Barta's bound for the XY model on an 18-site fragment of the body-centred cubic lattice

For 18 spins 1/2, H = Σ (SᵢˣSⱼˣ + SᵢʸSⱼʸ) over 37 bonds: 1–2, 1–3, 1–4, 2–5, 2–6, 2–7, 3–6, 3–7, 3–8, 4–7, 4–8, 4–9, 5–10, 5–11, 6–10, 6–11, 6–12, 7–11, 7–12, 7–13, 8–12, 8–13, 8–14, 9–13, 9–14, 10–15, 11–15, 11–16, 12–15, 12–16, 12–17, 13–16, 13–17, 14–17, 15–18, 16–18, 17–18. Bound the lowest energy E with total Sᶻ = 0, and the step from E to the lowest energy with Sᶻ = 1.

Bounds are rounded outwards (lower ones down, upper ones up) unless marked “about”, and the stars' minima are rounded down. Errors and the step's range come from the printed bounds.

Rotating the sublattice {1,5…9,15,16,17} by π about z (Marshall) makes every exchange element −1/2, so E ≥ min Hψ/ψ for any ψ > 0 on the 48,620 configurations with 9 spins down. If a counts antiparallel bonds, ψ = 1 has Hψ/ψ = −0.5a. As a is at most 37 and averages 37×2×9×9/(18×17) = 333/17, −18.5 ≤ E ≤ −9.794.

Take ψ = tᵃ with t = 1.09. Exchanging an antiparallel bond's spins adds −½t^(the change in a) to the diagonal energy. The worst configuration at 13 of the 26 values of a:
a | configurations | down spins of the worst | Hψ/ψ
37 | 2 | {1,5…9,15,16,17} | −½(2t⁻⁴ + 10t⁻⁵ + 4t⁻⁶ + 8t⁻⁷ + 8t⁻⁸ + 4t⁻⁹ + t⁻¹⁰) ≥ −10.479
32 | 20 | {2,3,4,10…14,16} | −½(t⁵ + 4t⁻³ + 6t⁻⁴ + 5t⁻⁵ + 4t⁻⁶ + 8t⁻⁷ + 4t⁻⁸) ≥ −10.449
30 | 48 | {1,5,6,7,8,13,14,15,16} | −½(t³ + t² + t + 1 + 2t⁻¹ + 4t⁻³ + 3t⁻⁴ + 5t⁻⁵ + 6t⁻⁶ + 5t⁻⁷ + t⁻⁸) ≥ −10.844
28 | 152 | {2…6,13,14,15,16} | −½(t + 2 + 4t⁻¹ + 6t⁻² + 5t⁻³ + 5t⁻⁴ + 5t⁻⁵) ≥ −11.232
26 | 536 | {2,3,4,5,9,12,15,16,17} | −½(2t + 5 + 8t⁻¹ + 2t⁻² + 7t⁻³ + t⁻⁴ + t⁻⁵) ≥ −11.484
24 | 1692 | {1,3,5,7,9,12,14,15,16} | −½(2t³ + t² + 3t + 2 + 8t⁻¹ + 3t⁻² + 4t⁻³ + t⁻⁴) ≥ −11.355
22 | 4184 | {1,2,8,10,11,13,14,15,16} | −½(2t² + 11t + 5 + t⁻¹ + 2t⁻² + t⁻³) ≥ −11.370
20 | 7412 | {1,3,5,8,11,13,14,15,16} | −½(t⁴ + 4t³ + 2t² + 7t + 4 + 2t⁻¹) ≥ −11.217
18 | 6344 | {2,4,6,7,8,11,12,14,15} | −½(t⁵ + 3t⁴ + 2t³ + 3t² + 8t + 1) ≥ −10.824
16 | 3016 | {3,4,6,7,8,11,12,14,15} | −½(t⁶ + t⁵ + 4t⁴ + 4t³ + t² + 4t + 1) ≥ −10.296
14 | 684 | {3,4,6,7,8,10,11,12,15} | −½(t⁶ + 3t⁵ + 4t⁴ + 3t³ + 2t² + t) ≥ −9.646
12 | 144 | {1,2,3,4,6,7,8,10,12} | −½(t⁶ + 3t⁵ + 4t⁴ + t³ + t² + t + 1) ≥ −8.257
10 | 8 | {2,3,5,6,7,10,11,12,15} | −½(t⁷ + t⁶ + 2t⁵ + t⁴ + 3t³ + t² + t) ≥ −7.079
The other values of a give at least −11.446, so E ≥ −11.484. Raising t worsens the row a = 22, and lowering it a = 26. Numerically, those values of a hold 13% and 3.6% of the true state's weight.

For comparison, a star of d bonds with Sᶻ = m has its lowest level at −Δ/4 − ½√((d+1)²/4 + (Δ² − 1)m²) if |m| ≤ (d − 1)/2, where Δ = 0 is the zz coupling. Its polarized states, at Δd/4, lie higher. H is the sum of the stars of 3, 4, 5 and 6 bonds around {1,5…9,15,16,17}, with the minima −4/4, −½√(2.5² − 1×0.5²), −6/4 and −½√(3.5² − 1×0.5²), so E ≥ −3×1 − 3×1.225 − 2×1.5 − 1.733 = −11.408.

The eigenvector certifies −10.34349 ≤ E ≤ −10.34348. Barta's and Rayleigh's bounds, each optimized, with parameters counted after symmetry and errors relative to that upper end:
  tᵃ (1 parameter, 0.1 s): −11.447 (11%) and −10.219 (1.2%)
  a factor per bond (12 parameters, 0.3 s): −11.152 (7.8%) and −10.261 (0.80%)
  + pairs at distance 2 (28 parameters, 0.8 s): −10.741 (3.8%) and −10.332 (0.11%)
  + all pairs (42 parameters, 1 s): −10.557 (2.1%) and −10.3406 (0.028%)
Rayleigh's best t is about 1.107, and at its unrounded value Barta's bound is about −11.49.

With 8 spins down, such functions give [−10.426, −10.2087]. So by them alone the step lies between −10.426 + 10.3406 = −0.0854 and −10.2087 + 10.557 = 0.3483, which doesn't even show its sign. That sector's eigenvector certifies [−10.21118, −10.21117], and the two eigenvectors narrow the difference to [0.1323, 0.13232].